Sharing out the kinetic energy in H₆⁵⁺ as a piece of the simple cubic lattice

Nuclei 1–6, each of charge 1, are fixed at (0,0,0), (0,1,0), (0,2,0), (0,2,1), (1,2,1) and (2,2,1), in units of 0.5. An electron in ℝ³, at distances r₁, …, r₆ from them, has H = −½Δ − 1/r₁ − … − 1/r₆ in atomic units. How well do fragments of fewer than 6 nuclei bound its ground energy E from below?

Bounds are rounded outwards (lower ones down, upper ones up). Gaps, and the percentages of them closed, come from the printed bounds.

The point group C₂ makes the sites within {1,6}, {2,5} and {3,4} equivalent. The distances are
site | to 1 | to 2 | to 3 | to 4 | to 5 | to 6
1 | 0 | 0.5 | 1 | 1.12 | 1.22 | 1.5
2 | 0.5 | 0 | 0.5 | 0.707 | 0.866 | 1.22
3 | 1 | 0.5 | 0 | 0.5 | 0.707 | 1.12

If H is an average of Hamiltonians with charges on fewer sites, E is at least the average of their ground energies, since H's ground state is a trial state for each of these fragments. If each fragment's weight is shared among its images under C₂, it's enough to match the total charges 2 on {1,6}, 2 on {2,5} and 2 on {3,4}. Single atoms do best with charge 6 each and the weights 1/3, 1/3 and 1/3, which gives E ≥ −18. For more sites, a search with linear programs picks weights, and charges in steps of 0.5. Beyond pairs it skips some sets of sites, favouring the most spread out. Pairs are certified in spheroidal coordinates, larger fragments by Birman–Schwinger.

With nearest-neighbour pairs:
−½Δ − 3/r₁ − 3/r₂ (sites 0.5 apart) ≥ −11.241, weight 2/3
−½Δ − 3/r₃ − 3/r₄ (sites 0.5 apart) ≥ −11.241, weight 1/3
The charges add up: (2/3)(3) = 2 on {1,6}; (2/3)(3) = 2 on {2,5}; (1/3)(6) = 2 on {3,4}. So E ≥ −(2/3)(11.241) − (1/3)(11.241) ≥ −11.241.

With all pairs:
−½Δ − 3/r₁ − 3/r₄ (sites 1.12 apart) ≥ −7.774, weight 2/3
−½Δ − 3/r₂ − 3/r₅ (sites 0.866 apart) ≥ −8.783, weight 1/3
The charges add up: (2/3)(3) = 2 on {1,6}; (1/3)(6) = 2 on {2,5}; (2/3)(3) = 2 on {3,4}. So E ≥ −(2/3)(7.774) − (1/3)(8.783) ≥ −8.111.

With triples:
−½Δ − 2/r₁ − 2/r₃ − 2/r₅ (sites 1, 1.22, 0.707 apart) ≥ −7.154, weight 1
Its images average to H, so E ≥ −7.154.

With quadruples:
−½Δ − 1.5/r₁ − 0.5/r₂ − 1.5/r₃ − 2/r₅ (sites 0.5, 1, 1.22, 0.5, 0.866, 0.707 apart) ≥ −6.437, weight 1/5
−½Δ − 1.5/r₁ − 1/r₂ − 1.5/r₃ − 2/r₅ ≥ −7.354, weight 2/5
−½Δ − 2/r₁ − 1.5/r₃ − 1/r₄ − 1.5/r₅ (sites 1, 1.12, 1.22, 0.5, 0.707, 0.5 apart) ≥ −7.098, weight 1/5
−½Δ − 1.5/r₁ − 1.5/r₃ − 1.5/r₄ − 2/r₆ (sites 1, 1.12, 1.5, 0.5, 1.12, 1 apart) ≥ −7.173, weight 1/5
The charges add up: (1/5)(1.5) + (2/5)(1.5) + (1/5)(2) + (1/5)(3.5) = 2 on {1,6}; (1/5)(2.5) + (2/5)(3) + (1/5)(1.5) = 2 on {2,5}; (1/5)(1.5) + (2/5)(1.5) + (1/5)(2.5) + (1/5)(3) = 2 on {3,4}. So E ≥ −(1/5)(6.437) − (2/5)(7.354) − (1/5)(7.098) − (1/5)(7.173) ≥ −7.084.

All 6 nuclei together, with 10 Sturmian shells each, give −6.9257 ≤ E ≤ −6.9213 in 1.1 s. Gaps are measured from −6.9213.
fragments | site sets tried | lower | gap/(−E) | previous gap closed | added time
atoms | 3 | −18 | 160% | – | –
nearest-neighbour pairs | 3 | −11.241 | 62% | 61% | 50 ms
all pairs | 9 | −8.111 | 17% | 72% | 0.2 s
triples | 8 | −7.154 | 3.4% | 80% | 6.3 s
quadruples | 8 | −7.084 | 2.4% | 30% | 20 s

By weight, the chosen pairs are 1.04 apart, against 0.864 over all 15 pairs. Searching again without one pair and its equivalents takes −8.111 to −8.394 for {1,4} and −8.295 for {2,5}. The pair bound lets each fragment choose its own state, with these uncertified moments:
state | ⟨−½Δ⟩ | ⟨1/r⟩ at 1,6 | ⟨1/r⟩ at 2,5 | ⟨1/r⟩ at 3,4
{1,4}, charges 3, 3 | 4.09 | 1.98 | – | 1.98
{2,5}, charges 3, 3 | 4.60 | – | 2.23 | –
all 6 | 2.6 | 1.16 | 1.76 | 1.86
On average they pay 4.26 of kinetic energy for 12.4 of attraction, where the real state pays 2.6 for 9.5.